Checking a proposed bound for the Majorana–Hubbard model on a graph of six sites and nine bonds

The γᵢ are Hermitian, with γᵢγⱼ + γⱼγᵢ = 2δᵢⱼ, and act on 8 states, of both fermion parities. A string is a Hermitian product such as iγ₁γ₂, and squares to 1. A bound on the lowest eigenvalue E₀ is claimed by adding the numbered lines. Is the proof sound, and is the claim true?
  (a) H = −iγ₁γ₂ − iγ₁γ₃ − iγ₁γ₄ − iγ₂γ₄ + 2iγ₂γ₅ − iγ₃γ₄ + 2iγ₃γ₅ + 2iγ₄γ₅ − iγ₅γ₆ − γ₁γ₂γ₃γ₅
    (1) −iγ₁γ₃ + 2iγ₂γ₅ − γ₁γ₂γ₃γ₅ ≥ −2, as the strings commute, and their product keeps the three terms from all being negative
    (2) −iγ₁γ₂ − iγ₁γ₄ − iγ₂γ₄ − iγ₃γ₄ ≥ −2, as these anticommute
    (3) 2iγ₃γ₅ + 2iγ₄γ₅ − iγ₅γ₆ ≥ −3, as these anticommute
    Claim: E₀ ≥ −7
  (b) H = 2iγ₁γ₂ + 2iγ₁γ₃ + 2iγ₁γ₄ − 2iγ₂γ₄ + iγ₂γ₅ − 2iγ₃γ₄ + iγ₃γ₅ − 2iγ₄γ₅ + 2iγ₅γ₆ + 2γ₁γ₂γ₃γ₅
    (1) 2iγ₁γ₃ + iγ₂γ₅ + 2γ₁γ₂γ₃γ₅ ≥ −3, as one term is frustrated
    (2) 2iγ₁γ₂ ≥ −2
    (3) −2iγ₂γ₄ − 2iγ₃γ₄ − 2iγ₄γ₅ ≥ −2√3, as these anticommute
    (4) iγ₃γ₅ + 2iγ₅γ₆ ≥ −√5, as these anticommute
    Claim: E₀ ≥ −5 − 2√3 − √5

Proved bounds are rounded outwards (lower ones down, upper ones up). Percentages come from the rounded numbers as printed.

(a) Line by line:
(1) (−iγ₁γ₃)(iγ₂γ₅) = −γ₁γ₂γ₃γ₅, so when the first two terms are negative the third is positive. The cheapest term to give up leaves −2.
(2) iγ₁γ₂ and iγ₃γ₄ commute, and leave the cross term 2(−iγ₁γ₂)(−iγ₃γ₄) = −2γ₁γ₂γ₃γ₄. The square is 4 − 2γ₁γ₂γ₃γ₄, so the minimum is −√6, not −2.
(3) (2iγ₃γ₅ + 2iγ₄γ₅ − iγ₅γ₆)² = 9, so the minimum is −3.
The left sides add up to H. With line (2) corrected, the argument proves only E₀ ≥ −2 − √6 − 3 = −5 − √6 ≥ −7.4495, against the claimed −7.

For an upper bound, start from the uniform mixture with iγ₁γ₂ = 1, iγ₃γ₅ = −1. With c = cos θ and s = sin θ, U = exp(iθG/2) has U†PU = cP + i·sPG if P anticommutes with G. Apply U in turn for
  G = iγ₃γ₄, c₁ = 4/5, s₁ = 3/5
  G = γ₁γ₃γ₄γ₅, c₂ = 12/13, s₂ = 5/13
  G = iγ₃γ₆, c₃ = 12/13, s₃ = 5/13
Only products of the fixed strings have nonzero means in the starting state, so ⟨iγ₁γ₂⟩ = c₂ = 12/13, ⟨iγ₁γ₃⟩ = ⟨iγ₁γ₄⟩ = ⟨iγ₂γ₅⟩ = ⟨iγ₃γ₄⟩ = 0, ⟨iγ₂γ₄⟩ = c₁s₂ = 4/13, ⟨iγ₃γ₅⟩ = −c₁c₃ = −48/65, ⟨iγ₄γ₅⟩ = −s₁ = −3/5, ⟨iγ₅γ₆⟩ = c₁s₃ = 4/13, ⟨γ₁γ₂γ₃γ₅⟩ = c₁c₂c₃ = 576/845. This gives ⟨H⟩ = −12/13 − 4/13 + 2·(−48/65) + 2·(−3/5) − 4/13 − 576/845 = −4138/845 ≤ −4.8970. That does not contradict the claim.

On any set of mutually anticommuting strings P, Σ⟨P⟩² ≤ 1, because the operator Σ⟨P⟩P has the mean Σ⟨P⟩² and squares to that same number. These inequalities can be added with weights. The weighted sets
  3 × {iγ₁γ₂, iγ₁γ₃, iγ₁γ₄}
  1 × {iγ₁γ₂, iγ₂γ₄, iγ₂γ₅}
  1 × {iγ₁γ₃, iγ₃γ₄, iγ₃γ₅}
  5 × {iγ₁γ₄, iγ₂γ₄, iγ₃γ₄, iγ₄γ₅, γ₁γ₂γ₃γ₅}
  8 × {iγ₂γ₅, iγ₃γ₅, iγ₄γ₅, iγ₅γ₆}
add up to 4⟨iγ₁γ₂⟩² + 4⟨iγ₁γ₃⟩² + 8⟨iγ₁γ₄⟩² + 6⟨iγ₂γ₄⟩² + 9⟨iγ₂γ₅⟩² + 6⟨iγ₃γ₄⟩² + 9⟨iγ₃γ₅⟩² + 13⟨iγ₄γ₅⟩² + 8⟨iγ₅γ₆⟩² + 5⟨γ₁γ₂γ₃γ₅⟩² ≤ 18. By Cauchy–Schwarz, with each squared coupling divided by its coefficient in that sum,
  ⟨H⟩² ≤ 18·(1/4 + 1/4 + 1/8 + 1/6 + 4/9 + 1/6 + 4/9 + 4/13 + 1/8 + 1/5) = 5803/130,
so E₀ ≥ −6.6813. The claim is true, though its proof was not sound.

Hence −6.6813 ≤ E₀ ≤ −4.8970, a gap of 36% of the trial energy's depth below the spectrum's mean (at 0). Numerically (uncertified) E₀ ≈ −5.3471, so the lower bound has 75% of the slack.

(b) Line by line:
(1) (iγ₁γ₃)(iγ₂γ₅) = γ₁γ₂γ₃γ₅, so when the first two terms are negative the third is positive. The cheapest term to give up leaves −3.
(2) (2iγ₁γ₂)² = 4, so the minimum is −2.
(3) (−2iγ₂γ₄ − 2iγ₃γ₄ − 2iγ₄γ₅)² = 12, so the minimum is −2√3.
(4) (iγ₃γ₅ + 2iγ₅γ₆)² = 5, so the minimum is −√5.
The left sides add up to H − (2iγ₁γ₄), not to H. With the missing term bounded by its size, the argument proves only E₀ ≥ −3 − 2 − 2√3 − √5 − 2 = −7 − 2√3 − √5 ≥ −12.7002, against the claimed −5 − 2√3 − √5 ≈ −10.7002.

For an upper bound, start from the state with iγ₁γ₂ = iγ₅γ₆ = −1, iγ₃γ₄ = 1. Apply U in turn for
  G = iγ₃γ₆, c₁ = 4/5, s₁ = 3/5
  G = iγ₂γ₄, c₂ = 12/13, s₂ = 5/13
  G = iγ₄γ₆, c₃ = 15/17, s₃ = −8/17
Then ⟨iγ₁γ₂⟩ = −c₂ = −12/13, ⟨iγ₁γ₃⟩ = ⟨iγ₂γ₅⟩ = 0, ⟨iγ₁γ₄⟩ = −s₂c₃ = −75/221, ⟨iγ₂γ₄⟩ = −s₁s₂s₃ = 24/221, ⟨iγ₃γ₄⟩ = c₁c₂c₃ = 144/221, ⟨iγ₃γ₅⟩ = −s₁ = −3/5, ⟨iγ₄γ₅⟩ = −c₁s₃ = 32/85, ⟨iγ₅γ₆⟩ = −c₁c₃ = −12/17, ⟨γ₁γ₂γ₃γ₅⟩ = −s₁c₂ = −36/65. This gives ⟨H⟩ = 2·(−12/13) + 2·(−75/221) − 2·(24/221) − 2·(144/221) − 3/5 − 2·(32/85) + 2·(−12/17) + 2·(−36/65) = −673/85 ≤ −7.9176. That does not contradict the claim.

The weighted sets
  5 × {iγ₁γ₂, iγ₁γ₃, iγ₁γ₄}
  6 × {iγ₁γ₄, iγ₂γ₄, iγ₃γ₄, iγ₄γ₅, γ₁γ₂γ₃γ₅}
  4 × {iγ₂γ₅, iγ₃γ₅, iγ₄γ₅, iγ₅γ₆}
add up to 5⟨iγ₁γ₂⟩² + 5⟨iγ₁γ₃⟩² + 11⟨iγ₁γ₄⟩² + 6⟨iγ₂γ₄⟩² + 4⟨iγ₂γ₅⟩² + 6⟨iγ₃γ₄⟩² + 4⟨iγ₃γ₅⟩² + 10⟨iγ₄γ₅⟩² + 4⟨iγ₅γ₆⟩² + 6⟨γ₁γ₂γ₃γ₅⟩² ≤ 15. By Cauchy–Schwarz,
  ⟨H⟩² ≤ 15·(4/5 + 4/5 + 4/11 + 4/6 + 1/4 + 4/6 + 1/4 + 4/10 + 4/4 + 4/6) = 1935/22,
so E₀ ≥ −9.3785. The claim is true, though its proof was not sound.

Hence −9.3785 ≤ E₀ ≤ −7.9176, a gap of 18% of the trial energy's depth below the spectrum's mean (at 0). Numerically E₀ ≈ −7.9958, so the lower bound has 95% of the slack.